Twelve spin-polarized fermions on Haldane's sphere at 2l = 25 with dipolar repulsion

N = 12 spin-polarized fermions share the 26 orbitals of one Landau level on a sphere, a finite shell with l = 25/2. That is one flux quantum below the value 2l = (5/2) N − 4 of Jain's ν = 2/5 state. With n_m the number of pairs of angular momentum 2l − m (m odd), and Haldane's pseudopotentials V_m as coefficients,
H = 2.4388 n₁ + 0.3242 n₃ + 0.1512 n₅ + 0.0953 n₇ + 0.0692 n₉ + 0.0547 n₁₁ + 0.0457 n₁₃ + 0.0399 n₁₅ + 0.0359 n₁₇ + 0.0332 n₁₉ + 0.0315 n₂₁ + 0.0304 n₂₃ + 0.03 n₂₅.
These are the rounded values for 10/r³ in the n = 0 Landau level, with r the chord in magnetic lengths ℓ and radius √(25/2). There is no neutralizing background. Bound the ground-state energy E.

Bounds are rounded outwards (lower ones down, upper ones up), and the certificate's constant down. Gaps come from the printed numbers, and the shares of the excess are rounded to sum to 100%.

The 13 numbers n_m ≥ 0 sum to 66. Spread evenly over the pair states they give 30.70, the mean energy of all 9,657,700 states. The occupations 01110000001111110000001110 of the L_z orbitals give E ≤ 21.53. An unrestricted determinant (0.1 s) gives E ≤ 19.97. The best vector in 194,668 occupation states (24 s) gives E ≤ 16.62. Gaps to the best upper bound are given as shares of the 14.08 gained below that mean.

Minimizing ⟨H⟩ over mean n_m, under conditions that every state obeys, bounds E from below. The rank-k density multipole has the square G_k = 12 + 2 Σ R_k(m) n_m ≥ 0, where the 6j symbol in R_k(m) = 26(−1)^m{25/2 25/2 25−m; 25/2 25/2 k} makes it a polynomial in x = (25 − m)(26 − m)/337.5 − 1: R₁ = x, R₂ = (675 x² + 2 x − 225)/448.
With G₁ alone, the minimum 5.42 has n₇ ≈ 32.83 and n₉ ≈ 33.17, where R₁ ≈ 0.013, −0.194 and G₁ = 0. Dually, with rounded multipliers, every V_m ≥ 0.0936 + 0.1258 R₁, and Σ R_k n_m ≥ −6, so E ≥ 66·0.0936 − 6·0.1258 ≥ 5.42.
With G₁ and G₂ alone, the minimum 7.44 has n₅ ≈ 39.07, n₇ ≈ 11.23 and n₂₅ ≈ 15.70, where R₂ ≈ −0.411, −0.502, 1.000 and G₁ = G₂ = 0. Dually, again with rounded multipliers, every V_m ≥ 0.1400 + 0.2047 R₁ + 0.0946 R₂, so E ≥ 66·0.1400 − 6·0.2993 ≥ 7.44.
With G₁, …, G₃ alone, the minimum 9.65 has n₃ ≈ 16.89, n₅ ≈ 19.68, n₁₃ ≈ 4.38 and n₁₅ ≈ 25.05, where R₃ ≈ −0.442, −0.340, 0.423, 0.252 and G₁ = G₂ = G₃ = 0.
With G₁, …, G₄ alone, the minimum 10.06 has n₃ ≈ 21.47, n₅ ≈ 9.90, n₁₁ ≈ 12.82, n₁₃ ≈ 16.24 and n₂₅ ≈ 5.57, where R₄ ≈ −0.315, 0.152, −0.060, −0.341, 1.000 and G₁ = G₂ = G₃ = G₄ = 0.
Each row gives the bound, and the multipole that its minimum violates most, both from unrounded n_m.
conditions | E ≥ | gap | worst multipole | time
G_k, k ≤ 1 | 5.42 | 80% | G₂ = −51 | <1 ms
G_k, k ≤ 2 | 7.44 | 65% | G₃ = −47 | <1 ms
G_k, k ≤ 3 | 9.65 | 50% | G₄ = −17 | 1 ms
G_k, k ≤ 4 | 10.06 | 47% | G₁₁ = −16 | 1 ms
G_k, k ≤ 5 | 10.06 | 47% | G₁₁ = −16 | 2 ms
G_k, k ≤ 6 | 10.06 | 47% | G₁₁ = −16 | 2 ms
G_k, k ≤ 8 | 10.06 | 47% | G₁₁ = −16 | 2 ms
G_k, k ≤ 10 | 10.06 | 47% | G₁₁ = −16 | 3 ms
G_k, k ≤ 12 | 10.10 | 46% | G₁₄ = −1.3 | 4 ms
G_k, k ≤ 16 | 10.10 | 46% | all ≥ 0 | 8 ms

A rounded certificate for the full linear program subtracts
0.236 G₁ + 0.198 G₂ + 0.108 G₃ + 0.033 G₄ + 0.001 G₁₀ + 0.005 G₁₁ + 0.001 G₁₂ + 0.001 G₁₄
from H, leaving the constant −6.9960 and pair energies ≥ 0.2583. So E ≥ 66·0.2583 − 6.9960 ≥ 10.05. The best trial state's excess of 6.57 over that sits, by unrounded values, in n₁ (86%), G₃ (4%) and G₂ (3%), with the other 7% in smaller terms. The unrounded certificate, which isn't printed, proves the stronger 10.10.

For cubic O, O†O + OO† has no three-body part, so it constrains the n_m too. Its positivity for O = a†a†a† (T1: 33 blocks up to 4×4, 60 ms) gives 12.68 (gap 28%). Adding O = a†a†a (T2: 37 blocks up to 13×13, 0.2 s) gives 15.10 (gap 11%). In all, 15.10 ≤ E ≤ 16.62, with the lower bound from the run with T2, whose own certificate isn't printed.

The mean n_m for m ≤ 19 at each optimum, and the structure factor from all the unrounded n_m (uncertified):
m | x | spread evenly | linear program | + T1, T2 | best trial
1 | 0.78 | 9.95 | 0 | 2.62 | 3.40
3 | 0.50 | 9.14 | 21.97 | 16.70 | 15.16
5 | 0.24 | 8.33 | 8.34 | 8.26 | 8.28
7 | 0.01 | 7.51 | 0 | 4.11 | 5.62
9 | −0.19 | 6.70 | 3.66 | 6.35 | 6.88
11 | −0.38 | 5.89 | 11.70 | 8.60 | 7.33
13 | −0.54 | 5.08 | 12.66 | 6.83 | 5.97
15 | −0.67 | 4.26 | 0.94 | 4.24 | 4.24
17 | −0.79 | 3.45 | 0 | 2.19 | 3.10
19 | −0.88 | 2.64 | 0 | 1.87 | 2.51
G_k/12 for k = 1, …, 12, linear program: 0, 0, 0, 0, 0.37, 3.65, 1.39, 0.49, 1.09, 0, 0, 0.
+ T1, T2: 0.00, 0.07, 0.18, 0.35, 0.74, 2.15, 1.26, 0.84, 0.58, 0.40, 0.25, 0.20.
Best trial: 0.02, 0.09, 0.22, 0.44, 0.90, 1.65, 1.28, 0.83, 0.59, 0.42, 0.32, 0.30.

Adding ⟨H⟩ ≤ 16.62 and extremizing each quantity proves that every ground state has 2.61 ≤ ⟨n₁⟩ ≤ 3.52, 13.61 ≤ ⟨n₃⟩ ≤ 17.05, 9.55 ≤ ⟨G₆⟩ ≤ 30.44 and G₁ ≤ 2.11. As L(L + 1) = 168.75 G₁, its angular momentum is L ≤ 18, out of a possible 84.